Bounds on the addition energy of a seven-site cluster with 12 bonds in the Hubbard model

The seven sites have one orbital each, and the 12 bonds are 1–2–…–7, 1–4, 1–6, 2–6, 3–5, 3–7 and 4–7. The Hamiltonian is H = −t Σ hᵢⱼ + U Σ nᵢ↑nᵢ↓, where hᵢⱼ = Σσ (c†ᵢσ cⱼσ + h.c.) hops along a bond. Here t = 1 and U = 12, so energies are in units of t.

E(N) is the lowest energy of this finite lattice model with N electrons and any spin. We bound Δ = E(9) + E(7) − 2E(8).

Bounds are rounded outwards (lower ones down, upper ones up). Differences and percentages come from the printed numbers.

The one-electron levels are −3.474, −1.113, 0 (three times), 2 and 2.587, so eight free electrons leave an open shell, with four in the three orbitals at 0.

energy | N = 7 | N = 8 | N = 9 | second difference
free electrons | −9.174 | −9.174 | −9.174 | 0.000
least interaction energy | 0 | 12 | 24 | 0
best determinant found (upper bounds) | −1.619 | 8.483 | 18.817 | 0.232
Lanczos vector (upper bounds) | −2.042 | 7.942 | 18.084 | 0.158

The Lanczos vectors have spins 1/2, 1 and 1/2. To prove Δ > 0, lower bounds on E(7) and E(9) must add up to more than 2×(7.942) = 15.884. For each N we minimize ⟨H⟩ over moments for which ⟨A†B⟩ is a positive semidefinite matrix and ⟨A†(Σnᵢ − N)⟩ = 0, averaging over the four permutations of the sites that preserve H, and verify the dual solution in interval arithmetic. For N = 7 and 9 every multiplet has a member with total Sᶻ = ½, so that is fixed too. Rung 0 draws A and B from 1, cᵢσ, nᵢ, nᵢ↑nᵢ↓, cᵢ↑cᵢ↓ and the spins Sᵢ, and each later rung adds a family, all together with adjoints, spin-rotated images and i ↔ j.

rung | added | most moments | seconds | E(7) ≥ | E(8) ≥ | E(9) ≥ | Δ ≥ | Δ ≤
0 | – | 133 | 0.2 | −9.166 | 2.826 | 14.826 | −10.224 | 10.390
1 | nᵢ↓cᵢ↑ on the 7 sites | 187 | 0.2 | −3.174 | 5.878 | 17.227 | −1.831 | 4.286
2 | Sᶻᵢcⱼ↑ + S⁻ᵢcⱼ↓ on the 12 bonds | 523 | 0.9 | −2.372 | 6.975 | 17.710 | −0.546 | 2.092
3 | Sᶻᵢcₖ↑ + S⁻ᵢcₖ↓ on the 9 pairs i, k two bonds apart | 901 | 2.4 | −2.132 | 7.280 | 17.896 | −0.120 | 1.482
4 | Sᶻᵢ(nⱼ↓ − ½)cⱼ↑ + S⁻ᵢ(nⱼ↑ − ½)cⱼ↓ on the 12 bonds | 1497 | 8.2 | −2.094 | 7.485 | 17.977 | −0.001 | 1.072
5 | c†c and cc on all 21 pairs (the D, Q and G conditions) | 1862 | 11 | −2.089 | 7.523 | 18.003 | 0.030 | 0.996
6 | nᵢcⱼ↑ on the 12 bonds | 2574 | 26 | −2.087 | 7.562 | 18.018 | 0.047 | 0.918
7 | Sᵢ×Sⱼ on the 12 bonds | 2714 | 32 | −2.087 | 7.563 | 18.018 | 0.047 | 0.916

Rung 5 is the first to prove Δ > 0 at these digits. By the last, eight electrons are favoured over both 7 and 9 for every chemical potential between 7.942 + 2.087 = 10.029 and 18.018 − 7.942 = 10.076. The last brackets on the three energies are 0.045, 0.379 and 0.066 wide, which makes that on Δ 0.869 wide, or 550% of the trial states' |Δ|.

Rung 7 gives these bounds when it is told less about the sector.

rung 7 with | E(7) ≥ | E(8) ≥ | E(9) ≥ | Δ ≥ | Δ ≤
no condition on Sᶻ | −2.124 | 7.563 | 17.999 | −0.009 | 0.916
only ⟨Σnᵢ⟩ = N | −2.124 | 7.560 | 17.998 | −0.010 | 0.922

These are some of the last rung's uncertified moments, with the symmetry-averaged trial states' in brackets.

moment | N = 7 | N = 8 | N = 9
⟨n₁⟩ | 1.001 (1.001) | 1.139 (1.103) | 1.319 (1.328)
⟨n₃⟩ | 1.002 (1.002) | 1.169 (1.198) | 1.322 (1.327)
⟨n₅⟩ | 0.998 (0.998) | 1.113 (1.124) | 1.193 (1.176)
⟨n₆⟩ | 0.999 (0.998) | 1.157 (1.148) | 1.332 (1.337)
Σ⟨nᵢ↑nᵢ↓⟩ | 0.153 (0.147) | 1.099 (1.098) | 2.061 (2.062)

Around other electron numbers, rung 6 gives:

N | E(N) ≥ | E(N) ≤ | Δ ≥ | trial Δ | Δ ≤
4 | −6.695 | −6.664 | – | – | –
5 | −5.936 | −5.853 | 0.266 | 0.568 | 0.734
6 | −4.745 | −4.474 | 0.925 | 1.053 | 1.595
7 | −2.087 | −2.042 | 6.901 | 7.552 | 7.642
8 | 7.562 | 7.942 | 0.047 | 0.158 | 0.918
9 | 18.018 | 18.084 | 0.698 | 1.109 | 1.241
10 | 29.304 | 29.335 | 1.271 | 1.338 | 1.400
11 | 41.923 | 41.924 | 0.869 | 0.901 | 0.903
12 | 55.413 | 55.414 | – | – | –